Bounds on the lowest ²A₁ and ⁴B₂ levels of BH₂⁴⁺ (isosceles triangle with apex angle 30°, R = 1 bohr)

Three electrons move in the continuum around fixed nuclei: H(1) and H(2) are each a distance R from B, at an angle of 30°, where R = 1. In atomic units Ĥ = h₁ + h₂ + h₃ + 1/r₁₂ + 1/r₁₃ + 1/r₂₃, with h = −∇²/2 − 1/r_H(1) − 5/r_B − 1/r_H(2). Energies omit the nuclear repulsion, 1/0.5176 + 2·5/1 ≈ 11.932. The point group is C2v, with H(1) at (0, 0.26, −0.69), B at (0, 0, 0.28) and H(2) at (0, −0.26, −0.69). In each of the sectors ²A₁ (totally symmetric) and ⁴B₂ (transforming like y), the levels are E₀ ≤ E₁ ≤ …, with each multiplet counted once. Enclose E₀.

Bounds are rounded outwards (lower ones and ρ down, upper ones up). Percentage gaps come from the printed numbers.

The simplest bound unites the centres. With the hydrogen-like g_A = −∇²/2 − 7/r_A, h = (1/7)g_H(1) + (5/7)g_B + (1/7)g_H(2), so dropping the repulsion and filling each g's shells gives at least −55.125 for doublets (1s² 2s) and −36.75 for quartets (1s 2s 2p). The states of h below −1.19 are counted by the eigenvalues above 1 of its Birman–Schwinger kernel. Expanding that in 1950 Sturmians, with a bound on the rest, shows that eigenvalue number 31 is at most 0.945, so there are only 30: 13×a₁ + 7×b₂ + 7×b₁ + 3×a₂. Gaussian orbitals |i⟩ approximate those, and 7×a₁ + 4×b₂ + 3×b₁ + a₂ more allow for correlation. Bounds on their residuals prove h ≥ Σ eᵢ|i⟩⟨i| − 1.19(1 − P), where P projects on all 45. These are the main ones used below, with their radius about the centre of charge, their mean inverse distance from each kind of centre (which shows where they sit) and their e:

orbital | √⟨r²⟩ | ⟨1/r_H(1)⟩ | ⟨1/r_B⟩ | e
1a₁ | 0.435 | 1.02 | 4.99 | −14.518
2a₁ | 0.862 | 1.88 | 1.34 | −6.296
1b₂ | 0.988 | 0.98 | 1.33 | −4.899
1b₁ | 0.995 | 0.91 | 1.34 | −4.820
3a₁ | 1.3 | 0.65 | 1.33 | −4.369
4a₁ | 1.4 | 1.04 | 0.95 | −3.080
2b₂ | 1.6 | 0.89 | 0.80 | −2.844
5a₁ | 2.0 | 0.76 | 0.67 | −2.704
1a₂ | 1.8 | 0.63 | 0.69 | −2.506
3b₂ | 2.2 | 0.53 | 0.65 | −2.345

Without repulsion a configuration has its bare energy, the sum of its e. Bazley's projection restores part of the repulsion: by Cauchy–Schwarz, 1/r₁₂ is at least the operator that is (Q r₁₂ Q)⁻¹ on a set Q of orbital pairs and 0 elsewhere. One use of it is to split Ĥ into pairs, as half the sum of hᵢ + hⱼ + 2/rᵢⱼ. Each term is then above −18.727 (³A₁) as a triplet and −23.718 (¹A₁) as a singlet. That gives (3/4)(−18.727 − 23.718) ≥ −31.834 for doublets, which have on average 3/2 pairs of each kind, and (3/2)(−18.727) ≥ −28.091 for quartets, whose three pairs are all triplets. With the three projected repulsions kept together, a state with an electron outside P is only known to lie above the other two electrons' bound plus that electron's −1.19. That is a ceiling on the bounds, at −26.275 − 1.19 = −27.465 for doublets and −19.738 − 1.19 = −20.928 for quartets. With all pairs in Q, the sectors with the lowest bounds are:

sector | lowest configuration | bare | configurations | E₀ ≥
²A₁ | (1a₁)² 2a₁ | −14.518 − 14.518 − 6.296 = −35.332 | 8280 | −30.420
²B₂ | (1a₁)² 1b₂ | −14.518 − 14.518 − 4.899 = −33.935 | 7716 | −29.012
²B₁ | (1a₁)² 1b₁ | −14.518 − 14.518 − 4.820 = −33.856 | 7460 | −28.931
²A₂ | (1a₁)² 1a₂ | −14.518 − 14.518 − 2.506 = −31.542 | 6904 | −27.600
⁴B₂ | 1a₁ 2a₁ 1b₂ | −14.518 − 6.296 − 4.899 = −25.713 | 3616 | −22.726
⁴B₁ | 1a₁ 2a₁ 1b₁ | −14.518 − 6.296 − 4.820 = −25.634 | 3510 | −22.653
⁴A₁ | 1a₁ 2a₁ 3a₁ | −14.518 − 6.296 − 4.369 = −25.183 | 3700 | −22.481
⁴A₂ | 1a₁ 1b₂ 1b₁ | −14.518 − 4.899 − 4.820 = −24.237 | 3364 | −21.229

The next bare energies in ²A₁ are (1a₁)² 3a₁ at −33.405, (1a₁)² 4a₁ at −32.116 and (1a₁)² 5a₁ at −31.740. The next bare energies in ⁴B₂ are 1a₁ 1b₂ 3a₁ at −23.786, 1a₁ 2a₁ 2b₂ at −23.658 and 1a₁ 2a₁ 3b₂ at −23.159. With Q limited to pairs of the lowest orbitals (33 s in all), the ceiling and the first two levels' bounds are:

orbitals | ²A₁ ceiling | E₀ ≥ | E₁ ≥ | ⁴B₂ ceiling | E₀ ≥ | E₁ ≥
2 | −27.912 | −31.092 | −31.046 | −21.039 | −24.749 | −23.788
3 | −27.909 | −31.089 | −31.042 | −21.039 | −22.984 | −22.790
4 | −27.906 | −31.086 | −31.038 | −21.039 | −22.984 | −22.790
6 | −27.854 | −30.950 | −29.369 | −21.010 | −22.953 | −22.665
9 | −27.846 | −30.919 | −29.204 | −20.998 | −22.917 | −22.154
13 | −27.843 | −30.916 | −29.198 | −20.998 | −22.888 | −21.388
30 | −27.820 | −30.877 | −29.141 | −20.986 | −22.862 | −21.351
37 | −27.750 | −30.759 | −29.030 | −20.958 | −22.794 | −21.307
45 | −27.465 | −30.420 | −28.701 | −20.928 | −22.726 | −21.260

For a normalized ψ of K symmetrized correlated Gaussians, λ = ⟨Ĥ⟩ is an upper bound and r = (Ĥ − λ)ψ is the residual. If λ < ρ ≤ E₁, then (Ĥ − E₀)(Ĥ − ρ) ≥ 0, which gives Temple's E₀ ≥ λ − ‖r‖²/(ρ − λ). Even with half its kinetic energy, h is certified to stay above −29. So with T the electrons' kinetic energy and any s > 0, Ĥ + c ≥ (T + s)/2 for c = 87 + s/2. Dividing the product by Ĥ + c discounts the residual's short wavelengths, and gives the weighted bound E₀ ≥ λ − μ(ρ + c)/(ρ − λ) for a certified μ ≥ 2⟨r|(T + s)⁻¹|r⟩. Both norms are rounded up far enough to cover the rounding of λ.

²A₁ has ρ = −28.701, s = 20 and c = 97:

K | λ | ‖r‖² | μ | Temple's bound | weighted bound | seconds
4 | −29.851 | 213 | 0.473 | −215.1 | −57.943 | 0.2
8 | −30.060 | 156 | 0.205 | −144.9 | −40.363 | 0.5
16 | −30.149 | 102 | 0.0779 | −100.6 | −33.824 | 1.2
32 | −30.181 | 54.3 | 0.0207 | −66.9 | −31.137 | 3.4
64 | −30.190 | 28.4 | 0.00466 | −49.3 | −30.404 | 14
128 | −30.1919 | 13.6 | 0.000839 | −39.32 | −30.2304 | 54
256 | −30.19226 | 6.78 | 0.000161 | −34.74 | −30.19964 | 230

In the last row ρ − λ = 1.49126, so the weighted bound subtracts 0.000161·68.299/1.49126 ≤ 0.00738.

⁴B₂ has ρ = −21.26, s = 20 and c = 97:

K | λ | ‖r‖² | μ | Temple's bound | weighted bound | seconds
4 | −22.347 | 142 | 0.383 | −153.0 | −49.034 | 0.2
8 | −22.539 | 102 | 0.191 | −102.3 | −33.850 | 0.6
16 | −22.641 | 72.0 | 0.0826 | −74.8 | −27.172 | 1.7
32 | −22.679 | 41.6 | 0.0305 | −52.0 | −24.307 | 4.8
64 | −22.693 | 19.9 | 0.00786 | −36.6 | −23.109 | 19
128 | −22.697 | 10.8 | 0.00212 | −30.22 | −22.809 | 59
256 | −22.6980 | 6.93 | 0.000548 | −27.52 | −22.7269 | 220

In the last row ρ − λ = 1.4380, so the weighted bound subtracts 0.000548·75.74/1.4380 ≤ 0.0289.

Here are the lower bounds together. In brackets is each one's gap to the best upper bound, relative to the ionization energy (the ion's ground energy, from a separate trial function, less this level's upper bound: −26.074 + 30.192 = 4.118 for ²A₁) and the mean electron repulsion (2.816 for ⁴B₂).

method | ²A₁ | ⁴B₂
united centres | −55.125 (605%) | −36.75 (499%)
bare | −35.332 (125%) | −25.713 (107%)
pairs | −31.834 (40%) | −28.091 (192%)
Bazley, 45 orbitals | −30.420 (5.5%) | −22.726 (0.99%)
Temple | −34.74 (110%) | −27.52 (171%)
weighted | −30.19964 (0.18%) | −22.7269 (1.0%)
E₀ ∈ | [−30.19964, −30.19226] | [−22.726, −22.6980]

⁴B₂ − ²A₁ is in [7.46626, 7.50164], and the first row whose bound on ⁴B₂ proves that order is "bare". Adding at least 11.931 for the centres puts ²A₁ above −18.269, at least 4.203 above separated ground-state B³⁺ + H + H⁺ (at most −(5 − 5/16)² − 1/2 ≤ −22.472, by a screened 1s² trial function). Adding at least 11.931 for the centres puts ⁴B₂ above −10.795, at least 2.705 above separated ground-state B⁴⁺ + H + H (−25/2 − 1/2 − 1/2 = −13.5). The lowest doublet is ²A₁, as the same methods give ²B₂ ≥ −29.012, ²B₁ ≥ −28.931 and ²A₂ ≥ −27.600. The lowest quartet is ⁴B₂, as the same methods give ⁴B₁ ≥ −22.653, ⁴A₁ ≥ −22.481 and ⁴A₂ ≥ −21.229. The last trial functions have these means, which are not bounds (Σ runs over the electrons or their pairs, and equivalent centres are averaged):

state | kinetic energy | r₁₂ | Σ1/rᵢⱼ | Σ1/r_H(1) | Σ1/r_B
²A₁ | 25.082 | 0.945 | 4.817 | 3.869 | 10.471
⁴B₂ | 18.345 | 1.27 | 2.816 | 3.756 | 7.270